What does it cost to align the spins of W⁹⁺?

The tungsten ion W⁹⁺ has 65 electrons and a fixed nucleus, with H = Σᵢ(−½∇ᵢ² − 74/rᵢ) + W (continuum, nonrelativistic, atomic units), where W sums 1/rᵢⱼ over 2080 pairs. Bound the lowest energy E(S) at total spin S = 1/2, 11/2, 21/2, 29/2, 39/2, 49/2, 55/2, 63/2 and 65/2, and compare it with the ground state's, E₀.

Bounds, including those on the percentage cost of full polarization, are rounded outwards (lower ones down, upper ones up). Gaps and percentages come from the printed numbers.

The Hartree–Fock determinant [Kr] 4d¹⁰ 4f¹⁴ 5s² 5p³ ⁴S° gives E₀ ≤ −15265. A multiplet of spin S or more has a component with 65/2 + S electrons up and 65/2 − S down, which fill levels separately. Without W, shell n holds n² of each at −2738/n²:

S | up, by shell | down, by shell | Σ 1/(2n²) | E(S) ≥
1/2 | 1 + 4 + 9 + 16 + 3 | 1 + 4 + 9 + 16 + 2 | 41/10 | −22452
11/2 | 1 + 4 + 9 + 16 + 8 | 1 + 4 + 9 + 13 | 3253/800 | −22267
21/2 | 1 + 4 + 9 + 16 + 13 | 1 + 4 + 9 + 8 | 401/100 | −21959
29/2 | 1 + 4 + 9 + 16 + 17 | 1 + 4 + 9 + 4 | 793/200 | −21713
39/2 | 1 + 4 + 9 + 16 + 22 | 1 + 4 + 8 | 874/225 | −21272
49/2 | 1 + 4 + 9 + 16 + 25 + 2 | 1 + 4 + 3 | 133/36 | −20231
55/2 | 1 + 4 + 9 + 16 + 25 + 5 | 1 + 4 | 257/72 | −19547
63/2 | 1 + 4 + 9 + 16 + 25 + 9 | 1 | 25/8 | −17113
65/2 | 1 + 4 + 9 + 16 + 25 + 10 | 0 | 95/36 | −14451

This already excludes S = 65/2 for the ground state. Smearing the 65 electrons to Gaussians of width s lowers their repulsion, and their difference from a screening charge (charges q shaped like exp(−r²/a²)) has a positive Coulomb energy. Dropping that square gives Onsager's inequality W ≥ Σᵢu(rᵢ) − D, with u(r) = maxₛ[Σq erf(r/√(a² + s²))/r − 1/(√(2π)s)] and D = ΣΣqq′/√(π(a² + a′²)). That leaves independent electrons, whose lowest levels we add up. In −½∇² − 74/r + u with no condition on the spin, (q, a) = (2.2, 0.022), (8.4, 0.071), (18.9, 0.19), (34.3, 0.51) gives D ≤ 5705.85 and, per electron, the lower bounds 1s² −2373.10, 2s² −399.30, 2p⁶ −384.61, 3s² −97.02, 3p⁶ −89.92, 3d¹⁰ −76.32, 4s² −24.87, 4p⁶ −21.80, 4d¹⁰ −16.08, 4f¹⁴ −8.45, 5s² −8.42, 5p³ −7.40, so E₀ ≥ −9847.90 − 5705.85 ≥ −15554.

Refitting the screening for each S, and taking a determinant of that spin, brackets each excitation energy:

S | determinant | E(S) ≤ | E(S) ≥ | E(S) − E₀
1/2 | [Kr] 4d¹⁰ 4f¹⁴ 5s² 5p³ | −15265 | −15554 | 0 to 289
11/2 | [Kr] 4d¹⁰ 4f¹¹ 5s 5p³ 5d⁴ | −15255 | −15541 | 0 to 299
21/2 | [Kr] 4d⁹ 4f⁷ 5s 5p³ 5d⁵ 5f³ 6s | −15222 | −15500 | 0 to 332
29/2 | [Kr] 4d⁵ 4f⁷ 5s 5p³ 5d⁵ 5f⁷ 6s | −15161 | −15431 | 0 to 393
39/2 | [Ar] 3d⁹ 4s 4p³ 4d⁵ 4f⁷ 5s 5p³ 5d⁵ 5f⁷ 6s 6p³ 6d² | −14983 | −15238 | 27 to 571
49/2 | [Ne] 3s² 3p⁵ 3d⁵ 4s 4p³ 4d⁵ 4f⁷ 5s 5p³ 5d⁵ 5f⁷ 5g² 6s 6p³ 6d⁵ | −14524 | −14754 | 511 to 1030
55/2 | [Ne] 3s 3p³ 3d⁵ 4s 4p³ 4d⁵ 4f⁷ 5s 5p³ 5d⁵ 5f⁷ 5g⁵ 6s 6p³ 6d⁵ | −14189 | −14401 | 864 to 1365
63/2 | 1s² 2s 2p³ 3s 3p³ 3d⁵ 4s 4p³ 4d⁵ 4f⁷ 5s 5p³ 5d⁵ 5f⁷ 5g⁹ 6s 6p³ 6d⁵ | −12464 | −12628 | 2637 to 3090
65/2 | 1s 2s 2p³ 3s 3p³ 3d⁵ 4s 4p³ 4d⁵ 4f⁷ 5s 5p³ 5d⁵ 5f⁷ 5g⁹ 6s 6p³ 6d⁵ 6f | −10010 | −10146 | 5119 to 5544

Here are the certificates for four of these rows. For S = 29/2, (q, a) = (3.5, 0.028), (13.1, 0.1), (24.5, 0.28), (23.4, 0.86) and D ≤ 5250.68 (the unrounded sum of self-energies near 175, 685, 855, 254 and cross terms near 498, 344, 107, 1218, 400, 715). For S = 39/2, (q, a) = (3.1, 0.026), (11.1, 0.09), (23.7, 0.25), (26.4, 0.91) and D ≤ 4968.11 (the unrounded sum of self-energies near 147, 546, 896, 306 and cross terms near 414, 330, 101, 1117, 362, 748). For S = 55/2, (q, a) = (2.8, 0.025), (10, 0.083), (19.9, 0.28), (31.3, 0.86) and D ≤ 4282.31 (the unrounded sum of self-energies near 125, 481, 564, 454 and cross terms near 364, 224, 115, 769, 409, 777). For S = 65/2, (q, a) = (3.1, 0.042), (11.4, 0.14), (24.4, 0.41), (25.5, 0.98) and D ≤ 3593.19 (the unrounded sum of self-energies near 91.3, 370, 579, 265 and cross terms near 273, 207, 90.9, 724, 331, 661). Lower bounds on the filled levels:

subshell | S = 29/2 | S = 39/2 | S = 55/2 | S = 65/2
1s | 1↑ 1↓ −2383.42 | 1↑ 1↓ −2390.65 | 1↑ 1↓ −2420.38 | 1↑ −2500.98
2s | 1↑ 1↓ −408.81 | 1↑ 1↓ −416.16 | 1↑ 1↓ −442.39 | 1↑ −482.12
2p | 3↑ 3↓ −394.13 | 3↑ 3↓ −401.63 | 3↑ 3↓ −428.70 | 3↑ −474.51
3s | 1↑ 1↓ −106.13 | 1↑ 1↓ −112.02 | 1↑ −128.91 | 1↑ −144.54
3p | 3↑ 3↓ −99.03 | 3↑ 3↓ −105.05 | 3↑ −122.74 | 3↑ −140.05
3d | 5↑ 5↓ −85.45 | 5↑ 4↓ −91.79 | 5↑ −111.56 | 5↑ −131.16
4s | 1↑ 1↓ −31.70 | 1↑ −35.76 | 1↑ −42.71 | 1↑ −48.28
4p | 3↑ 3↓ −28.59 | 3↑ −32.66 | 3↑ −39.79 | 3↑ −45.81
4d | 5↑ −22.82 | 5↑ −26.93 | 5↑ −34.51 | 5↑ −41.00
4f | 7↑ −15.21 | 7↑ −19.40 | 7↑ −27.85 | 7↑ −34.15
5s | 1↑ −10.79 | 1↑ −12.61 | 1↑ −14.86 | 1↑ −16.62
5p | 3↑ −9.54 | 3↑ −11.28 | 3↑ −13.51 | 3↑ −15.35
5d | 5↑ −7.34 | 5↑ −8.93 | 5↑ −11.10 | 5↑ −12.92
5f | 7↑ −4.77 | 7↑ −6.07 | 7↑ −8.07 | 7↑ −9.53
5g | empty | empty | 9↑ −4.62 | 9↑ −5.39
6s | 1↑ −4.82 | 1↑ −5.40 | 1↑ −6.11 | 1↑ −6.56
6p | empty | 3↑ −4.89 | 3↑ −5.56 | 3↑ −6.01
6d | empty | 2↑ −4.01 | 1↑ −4.62 | 5↑ −4.99
6f | empty | empty | empty | 1↑ −3.71

So E(29/2) ≥ −10180.01 − 5250.68 ≥ −15431, E(39/2) ≥ −10269.72 − 4968.11 ≥ −15238, E(55/2) ≥ −10118.62 − 4282.31 ≥ −14401 and E(65/2) ≥ −6552.62 − 3593.19 ≥ −10146. As −15238 > −15265, every ground state of W⁹⁺ has S ≤ 37/2. S = 29/2 is not excluded: its determinant is 104 above the best one, but its gap is 270. Between neighbouring rows the bounds prove E(39/2) < E(49/2), E(49/2) < E(55/2), E(55/2) < E(63/2) and E(63/2) < E(65/2).

Each gap, split by evaluating the steps in the determinant, against its exchange energy X (uncertified):

S | gap | smearing loss | dropped square | the rest | X | gap/X
1/2 | 289 | 125 | 162 | 2 | 299 | 0.97
11/2 | 286 | 124 | 159 | 3 | 298 | 0.96
21/2 | 278 | 120 | 155 | 3 | 294 | 0.95
29/2 | 270 | 117 | 151 | 2 | 292 | 0.92
39/2 | 255 | 109 | 144 | 2 | 288 | 0.89
49/2 | 230 | 97 | 131 | 2 | 276 | 0.83
55/2 | 212 | 88 | 122 | 2 | 274 | 0.77
63/2 | 164 | 66 | 97 | 1 | 254 | 0.65
65/2 | 136 | 50 | 85 | 1 | 236 | 0.58

From S = 1/2 to 65/2 the antiparallel pairs, which no Fermi hole keeps apart, go from 1056 to 0, and the smearing loss from 42% to 21% of X. Full polarization costs between 33.5% and 35.7% of the total binding energy.